Anticommuting sets for seven Pauli strings on four qubits

Each site has a spin ½ with Pauli matrices X, Y, Z, and a string is a product of these. Enclose the lowest eigenvalue E₀ of
  (a) H = −Z₁ + 3X₁X₂ − 3Y₁Y₂ − Y₁X₃ + 2Z₁Z₄ − 3Y₃X₄ + X₂Z₃X₄
  (b) H = Z₁ + X₁X₂ − Y₁Y₂ − Y₁X₃ + Z₁Z₄ + Y₃X₄ + X₂Z₃X₄
  (c) H = 4Z₁ + X₁X₂ + 3Y₁Y₂ + Y₁X₃ − 3Z₁Z₄ − 4Y₃X₄ + X₂Z₃X₄

Bounds are rounded outwards (lower ones down, upper ones up). Percentages come from the rounded numbers as printed.

(a) Giving each term its own lowest eigenvalue, E₀ ≥ −14. These terms anticommute:
  Z₁ with X₁X₂, Y₁Y₂, Y₁X₃
  X₁X₂ with Y₁X₃, Z₁Z₄
  Y₁Y₂ with Z₁Z₄, X₂Z₃X₄
  Y₁X₃ with Z₁Z₄, Y₃X₄, X₂Z₃X₄
  Z₁Z₄ with Y₃X₄, X₂Z₃X₄
  Y₃X₄ with X₂Z₃X₄
A sum Σ aP of mutually anticommuting strings squares to Σ a², so it is at least −√(Σ a²). Splitting the terms into such groups,
  −Z₁ + 3X₁X₂ ≥ −√(1 + 9) = −√10
  −Y₁X₃ + X₂Z₃X₄ − 3Y₃X₄ + 2Z₁Z₄ ≥ −√(1 + 1 + 9 + 4) = −√15
  −3Y₁Y₂ ≥ −3
and E₀ ≥ −3 − √10 − √15 ≥ −10.0353.

Putting a = ⟨P⟩ gives Σ⟨P⟩² ≤ 1 on any such set. These inequalities can be added with weights, even where the sets overlap. The weighted sets
  1 × {Z₁, X₁X₂, Y₁X₃}
  1 × {Y₁Y₂, Z₁Z₄, X₂Z₃X₄}
  1 × {Y₁X₃, Z₁Z₄, Y₃X₄, X₂Z₃X₄}
add up to ⟨Z₁⟩² + ⟨X₁X₂⟩² + ⟨Y₁Y₂⟩² + 2⟨Y₁X₃⟩² + 2⟨Z₁Z₄⟩² + ⟨Y₃X₄⟩² + 2⟨X₂Z₃X₄⟩² ≤ 3. By Cauchy–Schwarz, with each squared coupling divided by its coefficient in that sum,
  ⟨H⟩² ≤ 3·(1 + 9 + 9 + 1/2 + 4/2 + 9 + 1/2) = 93,
so E₀ ≥ −√93 ≥ −9.6437.

For an upper bound, start from the uniform mixture with X₁X₂ = −1, Y₁Y₂ = Y₃X₄ = 1. With c = cos θ and s = sin θ, U = exp(iθG/2) has U†PU = cP + i·sPG if P anticommutes with G. Apply U for
  G = Z₁Y₃Y₄, c₁ = 40/41, s₁ = −9/41
Only products of the fixed strings have nonzero means in the starting state, so ⟨Z₁⟩ = ⟨Y₁X₃⟩ = ⟨X₂Z₃X₄⟩ = 0, ⟨X₁X₂⟩ = −c₁ = −40/41, ⟨Y₁Y₂⟩ = ⟨Y₃X₄⟩ = c₁ = 40/41, ⟨Z₁Z₄⟩ = s₁ = −9/41. This gives ⟨H⟩ = 3·(−40/41) − 3·(40/41) + 2·(−9/41) − 3·(40/41) = −378/41 ≤ −9.2195.

Hence −9.6437 ≤ E₀ ≤ −9.2195, a gap of 4.6% of the trial energy's depth below the spectrum's mean (at 0). Numerically (uncertified) E₀ ≈ −9.4854, so the upper bound has 63% of the slack.

(b) Term by term, E₀ ≥ −7. Grouping the terms,
  Z₁ + X₁X₂ ≥ −√(1 + 1) = −√2
  −Y₁X₃ + X₂Z₃X₄ + Y₃X₄ + Z₁Z₄ ≥ −√(1 + 1 + 1 + 1) = −2
  −Y₁Y₂ ≥ −1
and E₀ ≥ −3 − √2 ≥ −4.4143.

The weighted sets
  1 × {Z₁, Y₁Y₂}
  6 × {Z₁, X₁X₂, Y₁X₃}
  4 × {Y₁Y₂, Z₁Z₄, X₂Z₃X₄}
  6 × {Y₁X₃, Z₁Z₄, Y₃X₄, X₂Z₃X₄}
add up to 7⟨Z₁⟩² + 6⟨X₁X₂⟩² + 5⟨Y₁Y₂⟩² + 12⟨Y₁X₃⟩² + 10⟨Z₁Z₄⟩² + 6⟨Y₃X₄⟩² + 10⟨X₂Z₃X₄⟩² ≤ 17. By Cauchy–Schwarz,
  ⟨H⟩² ≤ 17·(1/7 + 1/6 + 1/5 + 1/12 + 1/10 + 1/6 + 1/10) = 6851/420,
so E₀ ≥ −4.0388.

For an upper bound, take these blocks side by side (unnormalized, with Z = 1 on ↑):
  4|↑↑↑⟩ − 4i|↑↑↓⟩ + |↑↓↑⟩ + i|↑↓↓⟩ + 3|↓↑↑⟩ + 3i|↓↑↓⟩ − 7|↓↓↑⟩ + 7i|↓↓↓⟩ on sites 1, 2 and 3, with ⟨Z₁⟩ = −41/75, ⟨Y₃⟩ = −11/15, ⟨X₁X₂⟩ = −2/3, ⟨Y₁Y₂⟩ = 62/75, ⟨Y₁X₃⟩ = 38/75, ⟨X₂Z₃⟩ = −34/75
  3|↑⟩ + 2|↓⟩ on site 4, with ⟨X₄⟩ = 12/13, ⟨Z₄⟩ = 5/13
A term's mean is the product of its parts' means in the blocks. This gives ⟨H⟩ = −41/75 − 2/3 − 62/75 − 38/75 + (−41/75)·(5/13) + (−11/15)·(12/13) + (−34/75)·(12/13) = −1252/325 ≤ −3.8523.

Hence −4.0388 ≤ E₀ ≤ −3.8523, a gap of 4.8% of the trial energy's depth below the spectrum's mean (at 0). Numerically E₀ ≈ −3.9374, so the lower bound has 54% of the slack.

(c) Term by term, E₀ ≥ −17. Grouping the terms,
  4Z₁ + 3Y₁Y₂ ≥ −√(16 + 9) = −5
  Y₁X₃ + X₂Z₃X₄ − 4Y₃X₄ − 3Z₁Z₄ ≥ −√(1 + 1 + 16 + 9) = −3√3
  X₁X₂ ≥ −1
and E₀ ≥ −6 − 3√3 ≥ −11.1962.

The weighted sets
  6 × {Z₁, Y₁Y₂}
  2 × {Z₁, X₁X₂, Y₁X₃}
  7 × {Y₁X₃, Z₁Z₄, Y₃X₄, X₂Z₃X₄}
add up to 8⟨Z₁⟩² + 2⟨X₁X₂⟩² + 6⟨Y₁Y₂⟩² + 9⟨Y₁X₃⟩² + 7⟨Z₁Z₄⟩² + 7⟨Y₃X₄⟩² + 7⟨X₂Z₃X₄⟩² ≤ 15. By Cauchy–Schwarz,
  ⟨H⟩² ≤ 15·(16/8 + 1/2 + 9/6 + 1/9 + 9/7 + 16/7 + 1/7) = 2465/21,
so E₀ ≥ −10.8343.

For an upper bound, start from the uniform mixture with X₁X₂ = Y₁Y₂ = −1, Y₃X₄ = 1. Apply U in turn for
  G = X₁Y₂, c₁ = 21/29, s₁ = −20/29
  G = Z₁Y₃Y₄, c₂ = 12/13, s₂ = 5/13
  G = Z₁X₂X₃, c₃ = 24/25, s₃ = −7/25
Then ⟨Z₁⟩ = s₁ = −20/29, ⟨X₁X₂⟩ = −c₁c₂c₃ = −6048/9425, ⟨Y₁Y₂⟩ = −c₁c₂ = −252/377, ⟨Y₁X₃⟩ = c₁c₂s₃ = −1764/9425, ⟨Z₁Z₄⟩ = s₂ = 5/13, ⟨Y₃X₄⟩ = c₂c₃ = 288/325, ⟨X₂Z₃X₄⟩ = −s₁c₂s₃ = −336/1885. This gives ⟨H⟩ = 4·(−20/29) − 6048/9425 + 3·(−252/377) − 1764/9425 − 3·(5/13) − 4·(288/325) − 336/1885 = −3947/377 ≤ −10.4694.

Hence −10.8343 ≤ E₀ ≤ −10.4694, a gap of 3.5% of the trial energy's depth below the spectrum's mean (at 0). Numerically E₀ ≈ −10.6027, so the lower bound has 63% of the slack.